Ground-state phase diagram of the Ising model on the square-kagome lattice

The infinite square-kagome lattice has sites (−1,−1), (1,−1), (−1,1), (1,1) of type A and (3,0), (0,3) of type B, repeated with periods (6,0) and (0,6), with metric R² = x² + y². Each site has a spin σ = ±1, and H = Σ J σᵢσⱼ, counting each pair once, with couplings labelled by symmetry class.

class | R² | example | pairs per site
1 | 4 | (−1,1) to (1,1), A–A | 2/3
2 | 5 | (1,1) to (3,0), A–B | 4/3
4 | 16 | (1,1) to (5,1), A–A | 2/3
5 | 17 | (1,1) to (−3,0), A–B | 4/3

Bound the ground-state energy per site, E₀, for all real J₁, J₂, J₄ and J₅.

With spatial averages C = ⟨σᵢσⱼ⟩, the energy per site is E = (2/3)J₁C₁ + (4/3)J₂C₂ + (2/3)J₄C₄ + (4/3)J₅C₅. An inequality that holds in every state of a small cluster can be averaged over all the cluster's symmetry images. That makes it a linear constraint on these moments in any configuration, periodic or not. Below, a, b, c, … are the values on a cluster's sites, in order, and brackets give the classes of their pairs.

On the triangle a (3,0), b (−1,1), c (1,1) [bc in class 1; ac in 2; ab in 5], ⟨(a+b−c)²⟩ = 3 − 2C₁ − 2C₂ + 2C₅ ≥ 1, as the sum is odd, so L₁ = 1 − C₁ − C₂ + C₅ ≥ 0.
On the sites of L₁, (a−b+c)² ≥ 1 gives L₂ = 1 − C₁ + C₂ − C₅ ≥ 0.
On the triangle a (3,0), b (1,1), c (5,1) [ab, ac in 2; bc in 4], (b+c−a)² ≥ 1 gives L₃ = 1 − 2C₂ + C₄ ≥ 0.
On the sites of L₃, (a+b+c)² ≥ 1 gives L₄ = 1 + 2C₂ + C₄ ≥ 0.
On (1,−1), (3,0), (1,1) [ac in 1; ab, bc in 2], (a−b+c)² ≥ 1 gives L₅ = 1 + C₁ − 2C₂ ≥ 0.
On (1,−1), (−3,0), (1,1) [ac in 1; ab, bc in 5], (a−b+c)² ≥ 1 gives L₆ = 1 + C₁ − 2C₅ ≥ 0.
On the sites of L₆, (a+b+c)² ≥ 1 gives L₇ = 1 + C₁ + 2C₅ ≥ 0.
On the sites of L₅, (a+b+c)² ≥ 1 gives L₈ = 1 + C₁ + 2C₂ ≥ 0.

These, with the obvious 1 − C₄ ≥ 0, enclose a polytope with 11 vertices. As E is linear, its least value at a vertex bounds E₀ from below.

vertex | k with Lₖ = 0 | C₁ | C₂ | C₄ | C₅ | E
I | 1, 2, 3, 5, 6 | 1 | 1 | 1 | 1 | (2J₁ + 4J₂ + 2J₄ + 4J₅)/3
II | 1, 2, 4, 7, 8 | 1 | −1 | 1 | −1 | (2J₁ − 4J₂ + 2J₄ − 4J₅)/3
III | 3, 4, 5, 6, 7, 8 | −1 | 0 | −1 | 0 | (−2J₁ − 2J₄)/3
IV | 1, 2, 3, 4 | 1 | 0 | −1 | 0 | (2J₁ − 2J₄)/3
V | 1, 5, 7 | 0 | 1/2 | 1 | −1/2 | (2J₂ + 2J₄ − 2J₅)/3
VI | 1, 3, 5, 7 | 0 | 1/2 | 0 | −1/2 | (2J₂ − 2J₅)/3
VII | 2, 6, 8 | 0 | −1/2 | 1 | 1/2 | (2J₄ + 2J₅ − 2J₂)/3
VIII | 2, 4, 6, 8 | 0 | −1/2 | 0 | 1/2 | (2J₅ − 2J₂)/3
IX | 2, 3, 4, 6 | 1/3 | 0 | −1 | 2/3 | (2J₁ − 6J₄ + 8J₅)/9
X | 1, 3, 4, 7 | 1/3 | 0 | −1 | −2/3 | (2J₁ − 6J₄ − 8J₅)/9
XI | 5, 6, 7, 8 | −1 | 0 | 1 | 0 | (2J₄ − 2J₁)/3

Periodic structures realize these:
I: σ = +1 everywhere.
II: σ = −1 on type A and σ = +1 on type B.
III: σ = −1 only where 2x − y ≡ 0, 1, 5 mod 6 (6-site cell).
IV: σ = +1 only at (0,−3), (−1,−1), (1,−1), (−1,1), (1,1), with periods (6,6), (6,−6) (12-site cell).
V: σ = −1 only where 2x + y ≡ 0, 3 mod 4 (12-site cell).
VI: σ = +1 only at (3,0), (1,1), (5,1), (0,3), (−1,5), with periods (6,6), (6,−6) (12-site cell).
VII: σ = −1 only where y ≡ 0, 3 mod 4 (12-site cell).
VIII: σ = +1 only where x + y ≡ 2, 4, 9 mod 12 (12-site cell).
IX: σ = +1 only where x − y ≡ 0, 2, 10, 12, 15 mod 18 (18-site cell).
X: σ = +1 only where x − y ≡ 0, 1, 2, 7, 8 mod 9 (18-site cell).
XI: σ = −1 only at (1,−7), (5,−7), (0,−3), (−1,−1), (−9,0), (3,0), (15,0), (−7,1), (1,1), (5,1), (13,1), (17,1), (0,3), (−7,5), (1,5), (0,9), (1,13), (1,17), with periods (6,6), (18,−18) (36-site cell).

As all 11 are realized, the bound is always exact. A realized vertex is a ground state wherever no adjacent vertex (in brackets) is lower, for example:
IX: J₁ + 3J₂ + 3J₄ + J₅ ≥ 0 (I), J₁ + J₅ ≤ 0 (III), J₁ ≥ 2J₅ (IV), 3J₄ ≥ J₁ + 3J₂ + J₅ (VIII).
X: J₁ + 3J₄ ≥ 3J₂ + J₅ (II), J₅ ≥ J₁ (III), J₁ + 2J₅ ≥ 0 (IV), 3J₂ + 3J₄ + J₅ ≥ J₁ (VI).
XI: J₁ + J₂ + J₅ ≥ 0 (I), J₁ ≥ J₂ + J₅ (II), J₄ ≤ 0 (III), J₁ + J₂ ≥ J₅ (V), J₁ + J₅ ≥ J₂ (VII).

The last table starts from the box in which each moment has its own range, and admits the Lₖ by cluster size. It counts the region's vertices and those that a structure realizes. The searches whose results were kept took 0.4 s.

inequalities | vertices | realized | relative volume
none | 16 | 2 | 8.47
up to 3 sites | 11 | 11 | 1.00